Weighted clusters for the spin-1 Heisenberg model on a modulated pyrochlore lattice, J = (−0.2, 0.5, 1, 0.4)

Spins 1 sit on an infinite pyrochlore lattice with a periodic pattern of couplings. Its 3D cell has eight sites (A1 to A3, B1 to B3, C1, C2), and A2(0,1,0) is A2 shifted by (0,1,0) cells. Each cell's 24 bonds form four symmetry classes:
class 1, J₁ = −0.2: A1–A2, A1–A2(0,1,0), A1–A3, A1–A3(1,0,0), A2–A3, A2–A3(1,−1,0) (making sheets)
class 2, J₂ = 0.5: B1–B2, B1–B2(1,−1,0), B1–B3, B1–B3(1,0,0), B2–B3, B2–B3(0,1,0) (making sheets)
class 3, J₃ = 1: B1–C1(1,0,1), B1–C2, B2–C1(0,1,1), B2–C2, B3–C1(0,0,1), B3–C2 (making sheets)
class 4, J₄ = 0.4: A1–C1(0,1,0), A1–C2, A2–C1, A2–C2, A3–C1(−1,1,0), A3–C2 (making sheets)
H = Σ J Sᵢ·Sⱼ counts each bond once, with ħ = 1. Bound the ground-state energy per site, e.

Bounds are rounded outwards (lower ones down, upper ones up), and a tiny safety margin can shift even round values. Gaps and percentages come from the printed numbers.

Let c₁, c₂, c₃, c₄ be the means of ⟨S·S⟩ over each class. Then e = −0.15 c₁ + 0.375 c₂ + 0.75 c₃ + 0.3 c₄. Adding angular momenta shows −c₁ ≥ −1 on a bond, 3c₃ + c₄ ≥ −5 on a four-arm star (C1, A2, B3(0,0,−1), B1(−1,0,−1), B2(0,−1,−1)), 3c₃ + 3c₄ ≥ −7 on a six-arm star (C1, A2, A1(0,−1,0), B3(0,0,−1), A3(1,−1,0), B1(−1,0,−1), B2(0,−1,−1)) and 3c₂ + 3c₃ ≥ −4 on a tetrahedron (B1, B2, B3, C2). Multiplying by 0.15, 0.0375, 0.0875 and 0.125 and summing gives e ≥ −1.4500.

Any state bounds e from above. These repeat a unit along the given cell vectors, perhaps with commuting or disjoint gates on top, so that interval arithmetic can evaluate them on the infinite lattice.
optimized unit | repeated by | e ≤
eight unentangled spins | (1,0,0) (0,1,0) (0,0,1) | −0.8875 + 10⁻⁶
eight spins with 24 commuting gates exp(−iθSᶻSᶻ), one a bond, in local axes | (1,0,0) (0,1,0) (0,0,1) | −1.0465
two 10-site and one 4-site cluster | (2,−1,0) (1,0,1) (1,−2,0) | −1.0199
two 10-site and one 4-site cluster joined by six 3-site and one 2-site gate | (2,−1,0) (1,0,1) (1,−2,0) | −1.0679

For Anderson's cluster bound, spread one cell's total couplings, −1.2 for c₁, 3 for c₂, 6 for c₃ and 2.4 for c₄, over the matching terms in a cluster, to make an operator W. Averaged over its symmetry copies, ⟨W⟩ = 8e in the ground state, so e ≥ λ/8 for its lowest eigenvalue λ. The weights can be tuned, and other terms added with weights that cancel over equivalent places, since neither changes that average. These are five of 32 clusters tried with tuned weights, each the best trade-off of bound and simplicity in its size range, except IV, picked as a weaker contrast:
I, C1 with five of its six neighbours: C1, B1(−1,0,−1), B3(0,0,−1), B2(0,−1,−1), A2, A1(0,−1,0)
II, C1 with its six neighbours: C1, A2, A1(0,−1,0), A3(1,−1,0), B3(0,0,−1), B1(−1,0,−1), B2(0,−1,−1)
III, C1 with its six neighbours and one further site: C1, A3(1,−1,0), A2, A1(0,−1,0), B1(−1,0,−1), B3(0,0,−1), B2(0,−1,−1), C2(−1,0,−1)
IV, a triangle with five of its ten neighbours: A1, A2, C2, A3, B2, B3, A1(0,−1,0), A2(0,1,0)
V, C1 with its six neighbours and three further sites: C1, A3(1,−1,0), A2, A1(0,−1,0), B1(−1,0,−1), B3(0,0,−1), B2(0,−1,−1), C2(−1,0,−1), B2(−1,0,−1), B3(−1,0,−1)

The table has certified lower bounds on e, with the number of free weights in brackets. The gap is from a row's best bound to the best trial state's energy, relative to that energy's magnitude, 1.0679.
cluster | sites | bonds by class | equal weights | tuned weights | added pair terms | added four-site terms | gap | seconds
I | 6 | 1+3+3+2 | −1.1622 | −1.1622 (2) | −1.1622 (6) | −1.1622 (12) | 8.8% | 0.2
II | 7 | 3+3+3+3 | −1.1431 | none free | none free | none free | 7.0% | <0.1
III | 8 | 3+3+4+3 | −1.3199 | −1.1428 (5) | −1.1426 (16) | −1.1426 (51) | 7.0% | 2
IV | 8 | 5+1+2+3 | −1.4459 | −1.4430 (3) | −1.4430 (8) | −1.4430 (14) | 35% | 0.9
V | 10 | 3+6+6+3 | −1.1808 | −1.1391 (8) | −1.1347 (24) | not run | 6.3% | 31
On V, tuned weights close 37% of the gap from −1.1808 and added pair terms 3.9%. The 7 sites of II beat the 8 of IV by 0.2999.

Number the sites of II from 1 to 7. Equal weights put −0.4 for c₁ on 2–3, 2–4, 3–4; 1 for c₂ on 5–6, 5–7, 6–7; 2 for c₃ on 1–5, 1–6, 1–7; 0.8 for c₄ on 1–2, 1–3, 1–4. For total Sᶻ = 2, 3, 4, 5, 6, W's lowest levels are −9.1444, −9.1444, −9.1444, −8.2547, 0.1100, and no other sector goes below the least of them. Interval Cholesky factorization proves W ≥ −9.1444, so e ≥ −1.1431.

The best lower bound is the table's entry for V with added pair terms, whose certificate isn't printed. So −1.1347 ≤ e ≤ −1.0679, which is 0.1804 to 0.2472 below the unentangled state's −0.8875.
uncertified mean | optimum of cluster V | best trial state | difference × coefficient in e
c₁ | 1.0000 | 0.9863 | 0.0021
c₂ | −0.1305 | 0.1081 | 0.0895
c₃ | −0.8276 | −0.9123 | −0.0635
c₄ | −1.0501 | −0.9210 | 0.0387
The last column adds up to 0.0668, which is cluster V's gap.

Retuning cluster III, without added terms, at other values of J₂ gives these bounds, beside its uncertified means:
J₂ | e ≥ | c₁ | c₂ | c₃ | c₄
−0.1 | −1.4792 | 1.00 | 1.00 | −1.27 | −1.01
0.1 | −1.3299 | 1.00 | 0.99 | −1.27 | −1.00
0.3 | −1.1813 | 1.00 | 0.99 | −1.27 | −1.00
0.7 | −1.2162 | 1.00 | −0.67 | −0.53 | −1.07
0.9 | −1.3162 | 1.00 | −0.67 | −0.53 | −1.07
1.3 | −1.5251 | 1.00 | −1.00 | 0.00 | −1.33
Used as a trial state at another J₂, the original ground state has energy e + (0.75 c₂)(J₂ − 0.5), which can't be below that row's bound. Since e ≤ −1.0679, J₂ = 1.3 gives c₂ ≥ (−1.5251 + 1.0679)/0.6 ≥ −0.762 and J₂ = 0.3 gives c₂ ≤ (−1.1813 + 1.0679)/(−0.15) ≤ 0.756.